Two charged anyons with statistics parameter 2/3 in a trap, between two solvable couplings

Two anyons in a plane gain the phase exp(iπα), α = 2/3, on exchange, and their wavefunction vanishes at contact. They have H = ½(p₁² + p₂² + r₁² + r₂²) + V in oscillator units, with V = 13/r at distance r. E is the lowest level with relative angular momentum −2 + α and an unexcited centre of mass.

Bounds are rounded outwards (lower ones down, upper ones up), and λ's fraction of the way between the solvable couplings is rounded down. Relative errors come from the printed numbers.

Write the state as f(r) times the free r^(4/3) exp(−r²/4). On f, H = 10/3 + K + V, and means ⟨…⟩ have the weight r^(11/3) exp(−r²/2). Here Krᵏ = k rᵏ − k(k + 8/3) rᵏ⁻². With V = λ/r and ε = E − 10/3, f = Σcₖrᵏ needs k(k + 8/3)cₖ = λcₖ₋₁ + (k − 2 − ε)cₖ₋₂, with c₀ = 1.

To end at degree 5 the series needs ε = 5, and then c₁ = (3/11)λ, c₂ = −15/28 + (9/308)λ², c₃ = −(501/5236)λ + (9/5236)λ³, c₄ = 27/448 − (9/1309)λ² + (27/418880)λ⁴, c₅ = (63243/9634240)λ − (81/301070)λ³ + (81/48171200)λ⁵ and c₆ = −27/23296 + (129483/500980480)λ² − (27/4209920)λ⁴ + (81/2504902400)λ⁶. The largest zero of c₆, λ ≈ 12.0361334, gives the nodeless ground state f ≈ 1 + 3.283r + 3.697r² + 1.845r³ + 0.4170r⁴ + 0.03465r⁵.

To end at degree 6 the series needs ε = 6, and then c₁ = (3/11)λ, c₂ = −9/14 + (9/308)λ², c₃ = −(309/2618)λ + (9/5236)λ³, c₄ = 27/280 − (369/41888)λ² + (27/418880)λ⁴, c₅ = (70767/6021400)λ − (351/963424)λ³ + (81/48171200)λ⁵, c₆ = −27/7280 + (353709/626225600)λ² − (27/2846480)λ⁴ + (81/2504902400)λ⁶ and c₇ = −(7261731/31780949200)λ + (102681/7477870400)λ³ − (2997/18160542400)λ⁵ + (243/508495187200)λ⁷. The largest zero of c₇, λ ≈ 15.1312524, gives likewise f ≈ 1 + 4.127r + 6.047r² + 4.169r³ + 1.458r⁴ + 0.2494r⁵ + 0.01648r⁶.

ε(λ) is concave, being a minimum of linear functions, and λ = 13 lies at least 0.31141 of the way from 12.0361334 to 15.1312524, so ε ≥ 5 + 0.31141 ≥ 5.3114. The two exact states, used as trial states, give the tangents 5 + 0.9638666 × 0.33441116 ≤ 5.3224 and 6 − 2.1312524 × 0.31269627 ≤ 5.3336, whose slopes are their means of 1/r. The chord can be rescaled. Give the first problem 0.7 of the relative kinetic energy and 0.644 of the trap, and the second the rest. They use 12.0361334(0.7³ × 0.644)^¼ + 15.1312524(0.3³ × 0.356)^¼ ≈ 12.9893 of λ, so ε ≥ (22/3)√(0.7 × 0.644) + (25/3)√(0.3 × 0.356) − 7/3 ≥ 5.3137.

At λ = 13 itself, take ε = 5.312, the best from a scan, and stop at degree 6, working with exact coefficients and rounding only for display:
f ≈ 1 + (39/11)r + 4.3692r² + 2.4418r³ + 0.64774r⁴ + 0.072395r⁵ + 0.0017557r⁶
(K + V − 5.312)f ≈ 0.0002369r⁵ + 0.001208r⁶.
Both are positive, so Barta gives ε ≥ 5.312.
With 5.355 and degree 5:
f ≈ 1 + (39/11)r + 4.3646r² + 2.4293r³ + 0.63519r⁴ + 0.066166r⁵
(K + V − 5.355)f ≈ −0.0005277r⁴ − 0.02349r⁵.
Their signs differ everywhere, so the mean energy is lower and ε ≤ 5.355.

⟨Krᵏ⟩ = 0 and ⟨r⟩ = μ = √2 Γ(17/6)/Γ(7/3) ≈ 2.048363 give ⟨r²⟩ = 14/3, ⟨r³⟩ = (17/3)μ, ⟨r⁴⟩ = 280/9, ⟨r⁵⟩ = (391/9)μ, ⟨r⁶⟩ = 7280/27, ⟨r⁷⟩ = (11339/27)μ and ⟨r⁸⟩ = 232960/81, and so on. So Barta's unrounded f has ⟨f²⟩ ≈ 14179, mean 5.312 + 0.006731406 and variance 1.535×10⁻⁵. The series ends at degree 7 with one change of sign at λ ≈ 12.67, where the second level is therefore at least 7, and it rises with λ, so Temple subtracts 1.535×10⁻⁵/(7 − 5.318731406).

Against the estimate ε ≈ 5.31872285 from 14 powers:
method | ε | relative error
chord | ≥ 5.3114 | 0.14%
rescaled chord | ≥ 5.3137 | 0.094%
series of degree 6 | ≥ 5.312 | 0.13%
Temple | ≥ 5.31872227 | 1.1×10⁻⁵%
better tangent | ≤ 5.3224 | 0.069%
series of degree 5 | ≤ 5.355 | 0.68%
mean of Barta's f | ≤ 5.3187315 | 0.00016%
Hence 8.65205560 ≤ E ≤ 8.6520649.